Closing an energy window from both sides: 8 electrons in 8 orbitals of triplet tetramethyleneethane with its C1–C2–C4–C5 dihedral at 150°

Triplet tetramethyleneethane (C₆H₈, SMILES C=C([CH2])C(=C)[CH2], with its heavy atoms numbered from the left), turned about its C2–C4 bond so that the dihedral C1–C2–C4–C5 is 150° (from 129°). Bond lengths in Å: C1–C2, C2–C3, C4–C5, C4–C6 1.38; C2–C4 1.49. We keep 8 electrons in 8 localized ROHF/6-31G orbitals of the triplet, and freeze the other 36. Filled in the mean field: 1 = σ(C2–C4), 2 = π(C1–C2–C3), 3 = π(C5–C4–C6). Half filled: 4 = p(C1) − p(C3), 5 = p(C5) − p(C6). Empty: 6 = π*(C1–C2–C3), 7 = π*(C5–C4–C6), 8 = σ*(C2–C4).

H = Σ h_pq E_pq + ½ Σ (pq|rs)(E_pq E_rs − δ_qr E_ps), where E_pq = a_p†a_q + b_p†b_q, and a and b annihilate up and down electrons. Our bounds are for this finite model, defined by these rounded integrals, with h_pq = h_qp, (pq|rs) = (qp|rs) = (rs|pq) and all others zero. Repulsion integrals under 10 were replaced by their mean field. All energies are in millihartree.
h11 = −3421, h22 = −2442, h33 = −2442, h44 = −1924, h55 = −1924, h66 = −2142, h77 = −2142, h88 = −2421, h23 = −98, h26 = 369, h27 = 12, h36 = 12, h37 = 369, h45 = 6, h67 = 16
(11|11) = 704, (11|22) = 368, (11|33) = 368, (11|44) = 262, (11|55) = 262, (11|66) = 405, (11|77) = 405, (11|88) = 656, (22|22) = 399, (22|33) = 215, (22|44) = 346, (22|55) = 180, (22|66) = 417, (22|77) = 223, (22|88) = 371, (33|33) = 399, (33|44) = 180, (33|55) = 346, (33|66) = 223, (33|77) = 417, (33|88) = 371, (44|44) = 375, (44|55) = 158, (44|66) = 358, (44|77) = 183, (44|88) = 265, (55|55) = 375, (55|66) = 183, (55|77) = 358, (55|88) = 265, (66|66) = 459, (66|77) = 233, (66|88) = 414, (77|77) = 459, (77|88) = 414, (88|88) = 661
(12|12) = 18, (13|13) = 18, (16|16) = 23, (17|17) = 23, (18|18) = 157, (24|24) = 97, (26|26) = 97, (28|28) = 12, (35|35) = 97, (37|37) = 97, (38|38) = 12, (46|46) = 93, (57|57) = 93, (68|68) = 23, (78|78) = 23
(11|23) = 28, (11|26) = −116, (11|37) = −116, (11|67) = −23, (22|18) = 72, (22|26) = −53, (22|27) = 21, (22|36) = −20, (22|37) = −36, (22|67) = −11, (33|18) = −72, (33|26) = −36, (33|27) = −20, (33|36) = 21, (33|37) = −53, (33|67) = −11, (44|18) = 38, (44|26) = 35, (44|27) = 18, (44|36) = −18, (44|37) = −22, (55|18) = −38, (55|26) = −22, (55|27) = −18, (55|36) = 18, (55|37) = 35, (66|18) = 91, (66|23) = 10, (66|26) = −66, (66|27) = 22, (66|36) = −22, (66|37) = −40, (66|67) = −14, (77|18) = −91, (77|23) = 10, (77|26) = −40, (77|27) = −22, (77|36) = 22, (77|37) = −66, (77|67) = −14, (88|23) = 25, (88|26) = −118, (88|37) = −118, (88|67) = −28
(12|13) = 11, (12|16) = −19, (12|28) = 13, (12|68) = −18, (13|17) = −19, (13|38) = −13, (13|78) = 18, (16|28) = −15, (16|68) = 21, (17|38) = 15, (17|78) = −21, (18|26) = −42, (18|27) = 17, (18|36) = −17, (18|37) = 42, (23|26) = −11, (23|37) = −11, (24|35) = −11, (24|46) = 90, (24|47) = 10, (26|37) = 13, (26|67) = 13, (28|68) = −16, (35|56) = 10, (35|57) = 90, (37|67) = 13, (38|78) = −16

We want a narrow window on the energy E of the lowest triplet. Is the lower bound or the trial state more at fault? The variational 2-RDM (two-electron reduced density matrix) lower bound, or bootstrap, is a semidefinite program. Its unknowns are the one- and two-body moments (expectation values), and it minimizes ⟨H⟩ under conditions that the true state meets. The moments that it finds, the minimizer, need not be those of any state. They can be taken real, and averaged over spin rotations and the changes of orbitals' signs that leave H unchanged. For an open shell, averaging over rotations makes the program smaller but the bound weaker. We start with the sum rules ⟨N⟩ = 8, ⟨E_pq N⟩ = 8⟨E_pq⟩ and ⟨S²⟩ = 2, and with ⟨O†O⟩ ≥ 0 for every O that removes two electrons (the P condition), adds two (Q) or moves one (G). At each step we try further conditions, going on to larger ones, up to a limit, if none gains much. We shortlist them by their results, and from that list keep the cheapest that gains at least three quarters as much as the best. We then try some larger trial states, and take the smallest that would gain more than that condition did. As if full CI were out of reach, we allow at most 1999 coefficients.

For orbital 1, say, α1 = a1†a1, β1 = b1†b1, α1′ = 1 − α1, n1 = E11, m1 = 2 − n1, q1 = n1 − 1, S1 is its spin, and z1, s1 and d1 project on zero, single and double occupation. A configuration lists the number of electrons in each orbital. The upper bound comes from a cheap configuration-interaction (CI) trial state, here CI in the configurations 22211000, 21211100, 22111010, 02211002, 20211200 and 22011020, at −12190.343. Its main configurations, with their weights rounded down, are 22211000 88.8%, 21211100 3.8%, 22111010 3.8%, 20211200 1.4%, 22011020 1.4%, 02211002 0.49%. We start from the minimizer's likeliest configuration, and add others, now and later, in order of their gains in perturbation theory. Numbers are computed in floating point unless they are called proved. Proved bounds are rounded outwards. Unproved energies and gains can be off by 1 in their last digit, as we round them so that they add up. Working uses the printed numbers, an expectation value given without working uses the unrounded moments, and a 0 may be a small number rounded.

Step 1. P, Q and G give −12227.842, which leaves a gap of 37.499. We show a few of the moments, rounded, in units of 10⁻⁴. We mostly pick ones that differ a lot from the trial state's, or that a test below depends on.
moment | meaning | trial state | minimizer
z2 | π(C1–C2–C3) empty | 143 | 381
m2n7 | holes in π(C1–C2–C3) times electrons in π*(C5–C4–C6) | 0 | 503
m3n6 | holes in π(C5–C4–C6) times electrons in π*(C1–C2–C3) | 0 | 503
m3n7 | holes in π(C5–C4–C6) times electrons in π*(C5–C4–C6) | 959 | 1646
S2·S5 | spin correlation of π(C1–C2–C3) and orbital 5 | 66 | 181
S3·S5 | spin correlation of π(C5–C4–C6) and orbital 5 | −189 | −275
E81E62 | electrons from σ(C2–C4) to σ*(C2–C4) and from π(C1–C2–C3) to π*(C1–C2–C3) | 0 | 986
Against the trial state, the minimizer changes the terms of H that move no electrons by +54.18. Among the others, it saves most on moving two electrons from σ(C2–C4) and π(C1–C2–C3) to π*(C1–C2–C3) and σ*(C2–C4) (−10.12), then two electrons from σ(C2–C4) and π(C5–C4–C6) to π*(C5–C4–C6) and σ*(C2–C4) (−10.12), then an electron from π(C1–C2–C3) to π*(C1–C2–C3) (−9.72).

Erdahl's T1 condition is ⟨O†O + OO†⟩ ≥ 0 for any sum O of products of three annihilators. The three-body terms cancel. T2 is like T1, but for products of a creator followed by two annihilators. The negative eigenvalues of the whole T1 matrix, over spin orbitals, add up to −7761 in those units, with most weight on products of the orbitals 246 (9%), 357 (9%), 256 (6%) and 347 (6%). Those of T2 add up to −32515, led by 2†24 (3%), 3†35 (3%), 6†46 (3%) and 7†57 (3%).

To find the numbered tests, we scan thousands of simple inequalities at the minimizer, and pick a few that it breaks, favouring short ones with a large estimated gain.

(1) The spin of orbital 5 can couple to π(C1–C2–C3) only while that holds one electron, and S2·S5 is −¾ in a singlet and ¼ in a triplet. So S2·S5 ≤ ¼ s2.
⟨¼ s2 − S2·S5⟩ = ¼(242) − 181 = −120.5, which is impossible. The trial state gives 31.

(2) An odd number of electrons in π(C5–C4–C6), orbital 5 and π*(C5–C4–C6) leaves a net spin. With Y = m3 − q5 − n7 and T = S3 + S5 + S7, Y + 2Tz is odd, so its square is at least 1, and averaging over rotations gives 3Y² + 4T² ≥ 3.
⟨Y²⟩ = ⟨1 + m3 + n7 + 2 z3 − s5 + 2 d7 − 2 m3q5 − 2 m3n7 + 2 q5n7⟩ = 10000 + 1004 + 964 + 2(381) − 9840 + 2(371) − 2(83) − 2(1646) + 2(−42) = 90
⟨T²⟩ = ⟨¾ s3 + ¾ s5 + ¾ s7 + 2 S3·S5 + 2 S3·S7 + 2 S5·S7⟩ = ¾(242) + ¾(9840) + ¾(222) + 2(−275) + 2(49) + 2(−260) = 6756
⟨3Y² + 4T² − 3⟩ = 3(90) + 4(6756) − 30000 = −2706, which is impossible. The trial state gives 0.

T2′ extends T2 by letting each of its two squares add its own single annihilators, on any of the same orbitals, to O. Braces limit O to some orbitals. Three sets in braces give the orbitals for each of O's three factors. We can ask that a few orbitals have a positive reduced density matrix, with only the electron numbers and spins that the other orbitals can complete. Its higher moments are new unknowns, shared with any other condition on those orbitals.
A condition's cost is its number of Lagrange multipliers: one for an equation or inequality, and r(r + 1)/2 for each spin block with r rows, which makes 6304 for P, Q and G. Its least eigenvalue is that of its matrix at the current minimizer, in the moments' units, with a row for each distinct product of operators. Its gain is the rise in the bound when we add it and solve again. A density matrix has a row for each allowed state. Higher moments are chosen to make the least eigenvalue as large as possible, even where kept conditions share them.
To search for good orbitals for a type of condition, we estimate the gains of many choices, solve with up to three of the most promising, and list the best. Other candidates may just take the orbitals of a numbered test. In all we solve with 10 conditions, and list 6.
condition | cost | least eigenvalue | gain
(2) alone | 1 | – | 1.444
(1) for every choice of orbitals | 56 | – | 1.622
density matrix of {3,5,7} | 105 | −12 | 2.786
T2 on {2,3,6,7}†{5}{3,7} | 172 | −198 | 2.312
T2′ on {2,3,6,7}†{5}{3,7} | 387 | −198 | 2.541
T2 on {3,5,7} | 423 | −180 | 2.180
We keep the density matrix of {3,5,7}, and the gap falls to 34.713.

We can also lower the upper bound. The trial state has 10 coefficients, one for each spin-adapted configuration, and we try some with more.
trial state | coefficients | fall in energy
the same CI with 11211101, 12111011, 21111110, 22111100 and 21211010 added | 43 | 8.705
CISD (up to two electrons moved from 22211000) | 352 | 11.091
multireference CISD (up to two electrons moved from 22211000, 21211100 or 22111010) | 990 | 14.946
CISDT (up to three electrons moved from 22211000) | 1172 | 14.997
We move to the same CI with 11211101, 12111011, 21111110, 22111100 and 21211010 added, at −12199.048, and the gap falls to 26.008.

Step 2.
moment | meaning | trial state | minimizer
s4 | orbital 4 singly occupied | 10000 | 9770
z2 | π(C1–C2–C3) empty | 137 | 370
m2m3 | holes in π(C1–C2–C3) times holes in π(C5–C4–C6) | 21 | 529
m2n6 | holes in π(C1–C2–C3) times electrons in π*(C1–C2–C3) | 1000 | 1605
E62 | an electron from π(C1–C2–C3) to π*(C1–C2–C3) | −42 | −62

The negative eigenvalues of T1 add up to −7282, led by 246 (12%), 256 (6%), 347 (5%) and 345 (4%). Those of T2 add up to −29188, led by 2†24 (4%), 6†46 (4%), 6†26 (3%) and 2†26 (3%).

(3) W = S2·S4 − S2·S5 vanishes unless π(C1–C2–C3) has an unpaired electron. If only orbital 4 has one too, W ≥ −¾, and if only 5 has, W ≥ −¼. If both have, W is 0 in the quartet and ±½√3 in the doublets. So, rounding down, W ≥ −⅞ s2.
⟨⅞ s2 + S2·S4 − S2·S5⟩ = ⅞(250) + (−324) − 187 ≈ −292, which is impossible. The trial state gives 113. Mixing in 292/405 ≈ 72% of the trial state would repair it, so alone it can close at most that much of the gap.

(4) An odd number of electrons in π(C1–C2–C3), orbital 4 and π*(C1–C2–C3) leaves a net spin. With Y = m2 − q4 − n6 and T = S2 + S4 + S6, Y + 2Tz is odd, so 3Y² + 4T² ≥ 3.
⟨Y²⟩ = ⟨1 + m2 + n6 + 2 z2 − s4 + 2 d6 − 2 m2q4 − 2 m2n6 + 2 q4n6⟩ = 10000 + 990 + 947 + 2(370) − 9770 + 2(383) − 2(97) − 2(1605) + 2(−70) = 129
⟨T²⟩ = ⟨¾ s2 + ¾ s4 + ¾ s6 + 2 S2·S4 + 2 S2·S6 + 2 S4·S6⟩ = ¾(250) + ¾(9770) + ¾(181) + 2(−324) + 2(34) + 2(−302) ≈ 6467
⟨3Y² + 4T² − 3⟩ = 3(129) + 4(6467) − 30000 = −3745, which is impossible. The trial state gives 223.

We solve with 10 conditions, and list 6.
condition | cost | least eigenvalue | gain
(3) alone | 1 | – | 0.370
density matrix of {2,4,6} | 105 | −15 | 2.648
T2′ on {2,6}†{4}{2,3,6} | 231 | −247 | 2.609
T2′ on {2,3,6,7}†{5}{3,7} | 387 | −51 | 0.211
T2 on {2,4,6} | 423 | −232 | 2.253
T1 on {2,3,5}{2,4,6}{5,6,7} | 1099 | −236 | 3.740
The last addition has cut the gain of T2′ on {2,3,6,7}†{5}{3,7} from 2.541 to 0.211. We keep T1 on {2,3,5}{2,4,6}{5,6,7}, and the gap falls to 22.268.

trial state | coefficients | fall in energy
CI with at most two singly occupied orbitals | 560 | −56.602
multireference CISD (up to two electrons moved from 22211000 or 21211100) | 742 | 5.501
multireference CISD (up to two electrons moved from 22211000, 21211100 or 22111010) | 990 | 6.241
CI with at most four singly occupied orbitals | 1820 | −1.628
We move to multireference CISD (up to two electrons moved from 22211000 or 21211100), at −12204.549, and the gap falls to 16.767.

Step 3.
moment | meaning | trial state | minimizer
m1n8 | holes in σ(C2–C4) times electrons in σ*(C2–C4) | 233 | 415
S1·S4 | spin correlation of σ(C2–C4) and orbital 4 | −3 | 55
S1·S5 | spin correlation of σ(C2–C4) and orbital 5 | −3 | 56
S5·S8 | spin correlation of orbital 5 and σ*(C2–C4) | −1 | 56
E62² | a pair from π(C1–C2–C3) to π*(C1–C2–C3) | −2367 | −2927
Against the trial state, the minimizer changes the terms of H that move no electrons by +25.74. Among the others, it saves most on moving a pair from π(C1–C2–C3) to π*(C1–C2–C3) (−5.43), then two electrons from σ(C2–C4) and π(C1–C2–C3) to π*(C1–C2–C3) and σ*(C2–C4) (−4.29), then two electrons from σ(C2–C4) and π(C5–C4–C6) to π*(C5–C4–C6) and σ*(C2–C4) (−4.10).

The negative eigenvalues of T1 add up to −3052, led by 246 (7%), 167 (7%), 357 (6%) and 168 (6%). Those of T2 add up to −12218, led by 3†35 (3%), 6†46 (3%), 3†16 (3%) and 1†18 (2%).

(5) This tests the spins and occupations of σ(C2–C4), orbital 5 and σ*(C2–C4) with the T1 operators u = a1b5a8, v = a1a5b8 and w = b1a5a8, writing (u,v) for ⟨u†v + vu†⟩.
(u,u) = ⟨α1β5α8 + α1′β5′α8′⟩ = ⟨¼ m1 + ¼ n8 − ¼ m1q5 − ¼ m1n8 + ¼ q5n8 − ⅓ S1·S5 + ⅓ S1·S8 − ⅓ S5·S8⟩ = ¼(231) + ¼(232) − ¼(1) − ¼(415) + ¼(−1) − ⅓(56) + ⅓(−27) − ⅓(56) ≈ −35, which is already impossible
(v,v) = ⟨α1α5β8 + α1′α5′β8′⟩ = ⟨¼ m1 + ¼ n8 − ¼ m1q5 − ¼ m1n8 + ¼ q5n8 + ⅓ S1·S5 − ⅓ S1·S8 − ⅓ S5·S8⟩ = ¼(231) + ¼(232) − ¼(1) − ¼(415) + ¼(−1) + ⅓(56) − ⅓(−27) − ⅓(56) = 20.5
(w,w) = ⟨β1α5α8 + β1′α5′α8′⟩ = ⟨¼ m1 + ¼ n8 − ¼ m1q5 − ¼ m1n8 + ¼ q5n8 − ⅓ S1·S5 − ⅓ S1·S8 + ⅓ S5·S8⟩ = ¼(231) + ¼(232) − ¼(1) − ¼(415) + ¼(−1) − ⅓(56) − ⅓(−27) + ⅓(56) = 20.5
(u,v) = ⟨−a5†b8†b5a8⟩ = ⟨⅔ S5·S8⟩ = ⅔(56) ≈ 37
(u,w) = ⟨−a1†b5†b1a5⟩ = ⟨⅔ S1·S5⟩ = ⅔(56) ≈ 37
(v,w) = ⟨−a1†b8†b1a8⟩ = ⟨⅔ S1·S8⟩ = ⅔(−27) = −18
For O = 2u − v − w, (O,O) = 4(−35) + 20.5 + 20.5 − 4(37) − 4(37) + 2(−18) = −431, which is impossible. The trial state gives 52.

(6) The spin of orbital 4 can couple to σ(C2–C4) only while that holds one electron. So S1·S4 ≤ ¼ s1.
⟨¼ s1 − S1·S4⟩ = ¼(31) − 55 ≈ −47, which is impossible. The trial state gives 13. So alone it can close at most 47/60 ≈ 78% of the gap.

We solve with 12 conditions, and list 8.
condition | cost | least eigenvalue | gain
(6) alone | 1 | – | 0.108
T1 on {1}{5}{8} | 4 | −72 | 0.337
(6) for every choice of orbitals | 56 | – | 0.572
density matrix of {2,4,6} | 105 | −5.5 | 0.785
T2 on {1,5,8} | 423 | −76 | 0.354
T1 on {8}{1,2,3}{1,2,3,5,6,7,8} | 543 | −72 | 2.182
density matrix of {1,3,7,8} | 943 | −1.4 | 2.489
T2′ on {1,2,3,4,5}†{1}{6,7,8} | 1201 | −72 | 2.281
We keep T1 on {8}{1,2,3}{1,2,3,5,6,7,8}, and the gap falls to 14.585.

trial state | coefficients | fall in energy
the same CI with 02111012, 20011220 and 00211202 added | 747 | 1.442
the same CI with 02111012, 20011220, 00211202, 02011022, 10111211, 11011121, 12011111 and 01111112 added | 784 | 1.953
multireference CISD (up to two electrons moved from 22211000, 21211100 or 22111010) | 990 | 0.740
CISDT (up to three electrons moved from 22211000) | 1172 | 0.791
The condition gained more, so the trial state stays.

Step 4.
moment | meaning | trial state | minimizer
s5 | orbital 5 singly occupied | 9992 | 9901
m1n8 | holes in σ(C2–C4) times electrons in σ*(C2–C4) | 233 | 376
S1·S4 | spin correlation of σ(C2–C4) and orbital 4 | −3 | 51
E62² | a pair from π(C1–C2–C3) to π*(C1–C2–C3) | −2367 | −2938
E71E83 | electrons from σ(C2–C4) to π*(C5–C4–C6) and from π(C5–C4–C6) to σ*(C2–C4) | −108 | −707

The negative eigenvalues of T1 add up to −1996, led by 246 (9%), 357 (8%), 148 (7%) and 347 (5%). Those of T2 add up to −8569, led by 3†35 (3%), 2†24 (3%), 6†46 (3%) and 4†26 (3%).

(7) This tests the spins and occupations of σ(C2–C4), orbital 4 and σ*(C2–C4) with the T1 operators u = a1b4a8, v = a1a4b8 and w = b1a4a8.
(u,u) = ⟨α1β4α8 + α1′β4′α8′⟩ = ⟨¼ m1 + ¼ n8 − ¼ m1q4 − ¼ m1n8 + ¼ q4n8 − ⅓ S1·S4 + ⅓ S1·S8 − ⅓ S4·S8⟩ = −33, which is already impossible
(v,v) = ⟨α1α4β8 + α1′α4′β8′⟩ = ⟨¼ m1 + ¼ n8 − ¼ m1q4 − ¼ m1n8 + ¼ q4n8 + ⅓ S1·S4 − ⅓ S1·S8 − ⅓ S4·S8⟩ = 17
(w,w) = ⟨β1α4α8 + β1′α4′α8′⟩ = ⟨¼ m1 + ¼ n8 − ¼ m1q4 − ¼ m1n8 + ¼ q4n8 − ⅓ S1·S4 − ⅓ S1·S8 + ⅓ S4·S8⟩ = 15
(u,v) = ⟨−a4†b8†b4a8⟩ = ⟨⅔ S4·S8⟩ = 33
(u,w) = ⟨−a1†b4†b1a4⟩ = ⟨⅔ S1·S4⟩ = 34
(v,w) = ⟨−a1†b8†b1a8⟩ = ⟨⅔ S1·S8⟩ = −15
For O = 2u − v − w, (O,O) = 4(−33) + 17 + 15 − 4(33) − 4(34) + 2(−15) = −398, which is impossible. The trial state gives 53.

We solve with 9 conditions, and list 7.
condition | cost | least eigenvalue | gain
(7) alone | 1 | – | 0.228
density matrix of {1,4,8} | 105 | −6.2 | 0.288
T2 on {2,4,6} | 423 | −57 | 0.457
T2′ on {1,5,8}†{1,4}{4,8} | 480 | −64 | 0.259
density matrix of {1,3,7,8} | 943 | −1.1 | 1.557
density matrix of {2,4,6,7} | 943 | −1.5 | 2.003
T2 on {1,2,4,6,8}†{1,8}{4,6,8} | 1865 | −63 | 0.936
We keep the density matrix of {2,4,6,7}, and the gap falls to 12.582.

trial state | coefficients | fall in energy
the same CI with 02111012, 20011220 and 00211202 added | 747 | 1.442
the same CI with 02111012, 20011220, 00211202, 02011022, 10111211, 11011121, 12011111 and 01111112 added | 784 | 1.953
multireference CISD (up to two electrons moved from 22211000, 21211100 or 22111010) | 990 | 0.740
CISDT (up to three electrons moved from 22211000) | 1172 | 0.791
The condition gained more, so the trial state stays.

We stop here, at our limit of four steps.

These four additions cost 2690. Leaving out each addition in turn would lose 1.560, 1.350, 2.143 and 2.003. For comparison, with the last trial state, P, Q and G would leave 7.912 with all of T1 at a cost of 15792, or 2.825 with all of T2′ at a cost of 164856.

For the member of the multiplet with Sz = S, which S₊ annihilates, instead of the average over rotations, P, Q and G alone would cost 18200 and leave an energy gap of 9.541.

For the conditions that we kept, the Lagrange multipliers write H as a constant plus terms with nonnegative expectation values (a sum-of-squares certificate, too long to print). Rounding them and the trial state, checking in exact arithmetic and rounding the result outwards proves −12217.132 ≤ E ≤ −12204.548.
Evaluating the certificate in the trial state shows where the remaining gap is, rounded so as to add up: 1.207 in P, 0.997 in Q, 6.241 in G, 0.641 in the density matrix of {3,5,7}, 1.923 in T1 on {2,3,5}{2,4,6}{5,6,7}, 0.856 in T1 on {8}{1,2,3}{1,2,3,5,6,7,8} and 0.717 in the density matrix of {2,4,6,7}. Full CI, which is affordable here, gives −12206.729, so 2.180 of the gap is the trial state's own error.